Bounds from closed walks for the mass-imbalanced Hubbard model on the honeycomb lattice at n = 1

Spin-½ electrons move on an infinite two-dimensional lattice with sites A and B in each cell. Each cell's bonds, with the far end's cell offset in brackets, are A–B, B–A(1,0), B–A(0,1). Each site has three bonds.

  H = Σ_bonds [−t↑ T↑_ij − t↓ T↓_ij] + Σ_sites U d_i,

with T↑_ij = c†_i↑ c_j↑ + h.c., T↓_ij = c†_i↓ c_j↓ + h.c., n_i = n_i↑ + n_i↓ and d_i = n_i↑ n_i↓. Here t↑ = 1, t↓ = 0.2 and U = 2. There is n = 1 electron per site, with any magnetization, and e is the ground-state energy per site. What do closed walks prove about e and ⟨d⟩?

Bounds are rounded outwards (lower ones down, upper ones up). Gaps come from the printed bounds, as does the percentage after “at least”, which is rounded down.

The Langer–Mattis bound. The lattice is bipartite, with A on one side and B on the other, so averaging over particle–hole conjugation makes every ⟨n_iσ⟩ = ½. Then b_iσ = (2n_i,−σ − 1)c_iσ has {b, b†} = 1 and ⟨{c, b†}⟩ = 0, so c and b obey Pauli's principle as two orbitals would. Since d = (c†b + b†c)/4 + n_σ/2, H is quadratic in them apart from U/4 per site, and a level ε of the spin-up hopping matrix gives the block [[ε, 5/12], [5/12, 0]] for spin up and 0.2 times that for spin down, with U shared in the ratio of the hoppings. Filling the negative levels gives
  e ≥ 0.5 − avg √(0.36ε² + 0.25),
where avg is the mean over that matrix's spectrum. The Fermi sea of the mean hopping in a staggered magnetic field ±Δ has ⟨d_i⟩ = ¼ − m_i², m_i being its staggered shift of ⟨n_i↑⟩. With |U|m² ≥ 2Δm − Δ²/|U|,
  e ≤ 0.5 + Δ²/2 − avg √(0.36ε² + Δ²).

At wave vector k the levels solve ε² − 3 − 2 cos k₁ − 2 cos k₂ − 2 cos(k₁ − k₂) = 0. Let w count the walks of j steps to each site. Then Σw², averaged over the start, is M_2j = avg ε^2j.
  From A (and likewise B), by j:
    1: 1 on B(−1,0), B(0,−1), B. Σw² = 3.
    2: 3 on A; 1 on A(−1,0), A(−1,1), A(0,−1), A(0,1), A(1,−1), A(1,0). Σw² = 15.
    3: 5 on B(−1,0), B(0,−1), B; 2 on B(−1,−1), B(−1,1), B(1,−1); 1 on B(−2,0), B(−2,1), B(0,−2), B(0,1), B(1,−2), B(1,0). Σw² = 93.
    4: 15 on A; 8 on A(−1,0), A(−1,1), A(0,−1), A(0,1), A(1,−1), A(1,0); 2 on A(−2,1), A(−1,−1), A(−1,2), A(1,−2), A(1,1), A(2,−1); 1 on A(−2,0), A(−2,2), A(0,−2), A(0,2), A(2,−2), A(2,0). Σw² = 639.
    5: 31 on 3 sites; 18 on 3 sites; 11 on 6 sites; 3 on 6 sites; 2 on 3 sites; 1 on 6 sites. Σw² = 4653.
    6: 93 on A; 60 on 6 sites; 24 on 6 sites; 15 on 6 sites; 3 on 12 sites; 1 on 6 sites. Σw² = 35169.
So M_2 = 3, M_4 = 15, M_6 = 93, M_8 = 639, M_10 = 4653 and M_12 = 35169.

In x = ε², the square root has negative even derivatives and positive odd ones. So Gauss's quadrature overestimates its mean, and Radau's, with an extra node at x = 0, underestimates it.
  One Gauss node, at M_2: e ≥ 0.5 − √(0.36 × 3 + 0.25) ≥ −0.6533.
  One Radau node, at M_4/M_2 = 5 with weight M_2²/M_4 = 0.6, and Δ = 0.7: 0.5 + 0.245 − (0.4) × 0.7 − (0.6)√(0.36 × 5 + 0.49) gives e ≤ −0.4429.
More nodes are zeros of the orthogonal polynomials P_(j+1) = εP_j − a_j P_(j−1), with a_j = 3, 2, 3, 5/3, 44/15, 393/220. Each sum is of weight × square root, and its bound is certified from unrounded values.
  Gauss, to M_6: x² − 8x + 9 = 0 at 1.35425 and 6.64575; 0.68898 × 0.85880 + 0.31102 × 1.62557 ≈ 1.09728, so e ≥ −0.5973.
  Radau, to M_8, Δ = 0.58: 3x² − 29x + 52 = 0 at 2.378180 and 7.288487; 0.192308 × 0.580000 + 0.587917 × 1.092037 + 0.219775 × 1.720539 ≈ 1.131697, so e ≤ −0.4634.
  Gauss, to M_10: 5x³ − 63x² + 204x − 132 = 0 at 0.85976, 3.93308 and 7.80715; 0.49109 × 0.74801 + 0.36018 × 1.29070 + 0.14873 × 1.74945 ≈ 1.09242, so e ≥ −0.5925.
  Radau, to M_12, Δ = 0.55: 44x³ − 633x² + 2555x − 2524 = 0 at 1.46616, 4.84523 and 8.07498; 0.10381 × 0.55000 + 0.50615 × 0.91122 + 0.27609 × 1.43066 + 0.11395 × 1.79151 ≈ 1.11744, so e ≤ −0.4661.
Walks of 16 steps give −0.5917 ≤ e ≤ −0.4666, and of 24 steps give −0.5915 ≤ e ≤ −0.4667, and of 32 steps give −0.5914 ≤ e ≤ −0.4667, in <0.1 s. By Radau's rule the lower formula is at most −0.5913.

Anderson's bound instead spreads one cell of H − μN over equivalent terms of an operator h on the sites A01 B01 A02 B10 A11 B11, numbered from 1, and takes its lowest level over all particle numbers. Sites are named by position, so B10 is site B of cell (1,0). The best weights, at μ = 0.98, round to
  h = −0.41(T↓_12 + T↓_23 + T↓_45 + T↓_56)/4 − 0.19 T↓_25 − 1.96(T↑_12 + T↑_23 + T↑_45 + T↑_56)/4 − 1.04 T↑_25 + 0.14(d_1 + d_3 + d_4 + d_6)/4 + 3.86(d_2 + d_5)/2 − 0.05(n_1 + n_3 + n_4 + n_6)/4 − 1.91(n_2 + n_5)/2.
With 0, 1, 2, … electrons the lowest levels are about 0.00, −2.21, −2.87, −3.16, −3.229, −3.234, −3.238, −3.224, −3.209, −3.13, −2.83, −2.15, 0.08. The proved minimum gives e ≥ [−3.2379 + 0.98 × 2]/2 ≥ −0.6390. A separate certificate, not shown, has less rounded coefficients, and its own minimum over all particle numbers gives −0.6389.
Below, U varies, and the best bounds' gap is relative to |upper bound|. Where it is lower, the upper bound is from a state with the down spins frozen on one sublattice.
U | Langer–Mattis | cluster | upper bound | gap
0.5 | −0.8310 | −0.9207 | −0.8182 | 1.6%
1 | −0.7363 | −0.8148 | −0.6934 | 6.2%
2 | −0.5914 | −0.6389 | −0.4667 | 27%
4 | −0.4121 | −0.4049 | −0.3040 | 33%
8 | −0.2459 | −0.2121 | −0.1751 | 21%
The cluster is better at U = 4 and 8. At large U the two formulas tend to −2.16/|U| and −1.08/|U|.

At U = 2, a Hartree–Fock state (local spins up to 0.34, hardly any net spin, densities that differ by up to 0.33 on equivalent sites) improves the upper bound to −0.5028, so at least 28% of the gap between the two 32-step bounds lies on the upper side. Thus −0.5914 ≤ e ≤ −0.5028. The lower bound comes from walks of 32 steps, by a separate certificate that is not shown. Since e is concave in U with slope ⟨d⟩, the chord to U = 4 gives ⟨d⟩ ≥ (−0.4049 + 0.5028)/2 ≥ 0.048, and that to U = 0.5 gives ⟨d⟩ ≤ (−0.5028 + 0.8310)/1.5 ≤ 0.219. Uncertified, the lower formula's slope is 0.121, and the best trial state has 0.139.